Anticommutation bounds for the Kitaev model in a field on a 12-site fragment of the honeycomb lattice

With Pauli matrices X, Y, Z on 12 sites, H is the sum of
3XᵢXⱼ on i–j = 5–8, 7–9
3YᵢYⱼ on i–j = 1–3, 4–7, 5–6, 8–10, 11–12
3ZᵢZⱼ on i–j = 2–6, 3–4, 7–8, 9–11, 10–12
−Zᵢ on every site
Bound its lowest eigenvalue E₀.

Bounds, including those on the stars' eigenvalues, are rounded outwards (lower ones down, upper ones up). Percentages come from the printed bounds.

The 24 terms alone give E₀ ≥ −12×3 − 12×1 = −48. If strings P anticommute in pairs, (Σ cP)² = Σ c². Split H into such groups, and add up their minima:
  3X₅X₈ + 3Y₈Y₁₀ + 3Z₇Z₈ ≥ −√27
  3X₇X₉ + 3Y₄Y₇ − Z₇ ≥ −√19
  3Y₁Y₃ + 3Z₃Z₄ ≥ −√18
  3Y₅Y₆ + 3Z₂Z₆ ≥ −√18
  3Y₁₁Y₁₂ + 3Z₁₀Z₁₂ ≥ −√18
  the 12 terms left, one by one, ≥ −14
So E₀ ≥ −√27 − √19 − 3×√18 − 3 − 11×1 ≥ −36.283.

Halving some terms between two groups does better:
  1.5X₅X₈ + 1.5Y₅Y₆ − Z₅ ≥ −√5.5
  1.5X₅X₈ + 1.5Y₈Y₁₀ − Z₈ ≥ −√5.5
  1.5X₇X₉ + 1.5Y₄Y₇ + 3Z₇Z₈ ≥ −√13.5
  1.5X₇X₉ + 1.5Y₄Y₇ − Z₇ ≥ −√5.5
  1.5Y₁Y₃ + 3Z₃Z₄ ≥ −√11.25
  1.5Y₁Y₃ − Z₃ ≥ −√3.25
  1.5Y₅Y₆ + 3Z₂Z₆ ≥ −√11.25
  1.5Y₈Y₁₀ + 3Z₁₀Z₁₂ ≥ −√11.25
  1.5Y₁₁Y₁₂ + 3Z₉Z₁₁ ≥ −√11.25
  1.5Y₁₁Y₁₂ − Z₁₂ ≥ −√3.25
  the 7 terms left, one by one, ≥ −7
So E₀ ≥ −3×√5.5 − √13.5 − 4×√11.25 − 2×√3.25 − 7×1 ≥ −34.732.

Or split H into stars, each with the field on a site and half of each of its bonds. Their lowest eigenvalues are at least −1.803 for {1}, −2.5 for {2}, −2.916 for {3,4,6,9,10,11,12}, −2.346 for {5} and −3.279 for {7,8}, so E₀ ≥ −33.619.

From above, take a stabilizer state with Z₂ = Z₁₁ = Z₁₂ = +1 and X₅X₈ = Y₁Y₃ = Y₄Y₇ = Z₂Z₆ = Z₉Z₁₁ = Z₁₀Z₁₂ = −1. Then Z₆ = Z₂Z₆·Z₂ = −1 (frustrated), Z₉ = Z₉Z₁₁·Z₁₁ = −1 (frustrated) and Z₁₀ = Z₁₀Z₁₂·Z₁₂ = −1 (frustrated). The other 12 terms average 0, as each anticommutes with one of these (X₇X₉ with Y₄Y₇, Y₅Y₆ with X₅X₈, Y₈Y₁₀ with X₅X₈, Y₁₁Y₁₂ with Z₁₁, Z₃Z₄ with Y₁Y₃, Z₇Z₈ with X₅X₈, Z₁ with Y₁Y₃, Z₃ with Y₁Y₃, …). So E₀ ≤ −6×3 − 3×1 + 3×1 = −18.

A Lanczos vector on 4096 states certifies E₀ ≤ −24.18997. Relative to that upper bound, the groups are 44% off, the stars 39% and the stabilizer state 26%. A moment bound minimizes ⟨H⟩ requiring only ⟨O†O⟩ ≥ 0, for O in the span of 1 and:
  the 36 single Paulis (100 moments after symmetry): E₀ ≥ −36.740, 52% off
  the 24 terms, knowing only which anticommute (Lovász): E₀ ≥ −33.106, 37% off
  the terms, with their true products (257 moments): E₀ ≥ −26.036, 7.6% off
  + all strings on a site or bond (740 moments, 0.3 s): E₀ ≥ −25.119, 3.8% off
  + products of touching terms (912 moments, 0.5 s): E₀ ≥ −24.408, 0.90% off

Uncertified means of each type of term:
term | Lovász | last relaxation | a ground state
XX | −0.518 | −0.554 | −0.547
YY | −0.513 | −0.637 | −0.629
ZZ | −0.827 | −0.616 | −0.615
Z | 0.825 | 0.190 | 0.187